Consistent marginals for a spin-½ chain with YY, X and Z terms

Each site n ∈ ℤ has a spin ½, with Pauli matrices Xₙ, Yₙ, Zₙ, and

H = Σₙ [−YₙYₙ₊₁ + 0.5 Xₙ − Zₙ].

Bound the ground-state energy per site, e, by requiring a cluster's density matrix to look translation invariant.

Gaps and percentages come from the printed, rounded numbers, unless stated otherwise.

On sites 1, 2, 3, sharing each term equally among its copies gives

K = −(1/2) (Y₁Y₂ + Y₂Y₃) + (1/6) (X₁ + X₂ + X₃) − (1/3) (Z₁ + Z₂ + Z₃),

whose translates add up to H. The lowest of the 8 levels of K is −1.44272. So e ≥ −1.4428 (bounds are verified and rounded outwards). Averaged over translations, the true state has the same reduced density matrix (marginal) on sites 1, 2 and on 2, 3, and minimizing ⟨K⟩ under that condition raises the bound to −1.4154. To see what matters, each row below requires one more operator to have the same mean on all its copies in the cluster. Each was picked for its gain and simplicity, from up to 13 tried at that step.

operator | copies' means in the previous optimal density matrix | e ≥ | part of the full gain so far
Zₙ | 0.70, 0.59, 0.70 | −1.4347 | 30%
Xₙ | −0.42, −0.22, −0.42 | −1.4154 | 100%

The multipliers of these conditions add terms that cancel between translates. Rounded, they give the certificate

K′ = −0.5 Y₁Y₂ − 0.5 Y₂Y₃ + 0.08 X₁ + 0.34 X₂ + 0.08 X₃ − 0.16 Z₁ − 0.68 Z₂ − 0.16 Z₃.

The lowest of the 8 levels of K′ is −1.41532. So e ≥ −1.4154.

On sites 1…4, equal shares give −1.4192, and equal marginals on 1, 2, 3 and on 2, 3, 4 give −1.3876.

operator | copies' means in the previous optimal density matrix | e ≥ | part of the full gain so far | lost if only this row is dropped (from unrounded values)
Zₙ | 0.72, 0.60, 0.60, 0.72 | −1.4113 | 25% | 95%
ZₙXₙ₊₁ | −0.45, −0.32, −0.53 | −1.3950 | 77% | 22%
XₙZₙ₊₁ | −0.48, −0.37, −0.37 | −1.38791 | 99% | 22%

Rounded, the multipliers of these conditions give

K″ = −0.34 Y₁Y₂ − 0.32 Y₂Y₃ − 0.34 Y₃Y₄ + 0.12 X₁ + 0.13 X₂ + 0.13 X₃ + 0.12 X₄ − 0.08 Z₁ − 0.42 Z₂ − 0.42 Z₃ − 0.08 Z₄ + 0.08 Z₁X₂ + 0.06 Z₂X₃ − 0.14 Z₃X₄ − 0.14 X₁Z₂ + 0.06 X₂Z₃ + 0.08 X₃Z₄.

The lowest of the 16 levels of K″ is −1.38962. So e ≥ −1.3897. The last row's −1.38791 uses the multipliers before rounding, and the full −1.3876 uses all the conditions, in separate certificates.

Matrix-product states of bond dimension χ give e ≤ −1.3549 (χ = 2) and −1.3562 (χ = 4 to 32). The best product state found has −1.3125, so the correlation energy is about 0.0437. The table's three lower bounds impose no condition, equal means for the terms of H, and equal marginals. The gap from the third to −1.3562 is given relative to the correlation energy.

cluster | states | no condition | terms of H | marginals | gap | time
1, 2 | 4 | −1.5 | −1.5 | −1.5 | 329% | 0.2 s
1, 2, 3 | 8 | −1.4428 | −1.4154 | −1.4154 | 135% | 0.01 s
1…4 | 16 | −1.4192 | −1.3876 | −1.3876 | 72% | 0.01 s
1…5 | 32 | −1.406 | −1.376 | −1.376 | 45% | 0.02 s
1…6 | 64 | −1.398 | −1.369 | −1.369 | 29% | 0.1 s
1…7 | 128 | −1.392 | −1.3649 | −1.3649 | 20% | 2 s

Hence −1.3649 ≤ e ≤ −1.3562. The lower bound comes from the marginals on sites 1…7, by a separate certificate that is not printed. On sites 1…7, operators outside H add nothing to the digits of −1.3649.

uncertified mean | optimum on 3 spins | on 7 | trial state
YₙYₙ₊₁ | 0.610 | 0.555 | 0.517
Xₙ | −0.322 | −0.324 | −0.336
Zₙ | 0.645 | 0.648 | 0.671

The optimum has entropy under 0.01 bits on sites 1, 2, 3 but 0.58 on 1, 2, a drop that no translation-invariant state can have. On 1…7 the drop is 0.58 bits.

With coefficient g on O = Zₙ, equal marginals within sites 1…6 and freshly optimized trial states with χ ≤ 16 give:

g | e ≥ | e ≤ | product state | gap | ⟨O⟩ at the optimum | in the trial state
−0.25 | −1.0809 | −1.0797 | −1.0781 | 75% | 0.135 | 0.131
−0.5 | −1.1334 | −1.1295 | −1.1250 | 87% | 0.289 | 0.270
−1 | −1.369 | −1.3562 | −1.3125 | 29% | 0.646 | 0.671
−1.5 | −1.7471 | −1.7436 | −1.6250 | 3.0% | 0.836 | 0.845
−2 | −2.18571 | −2.18471 | −2.06155 | 0.81% | 0.908 | 0.910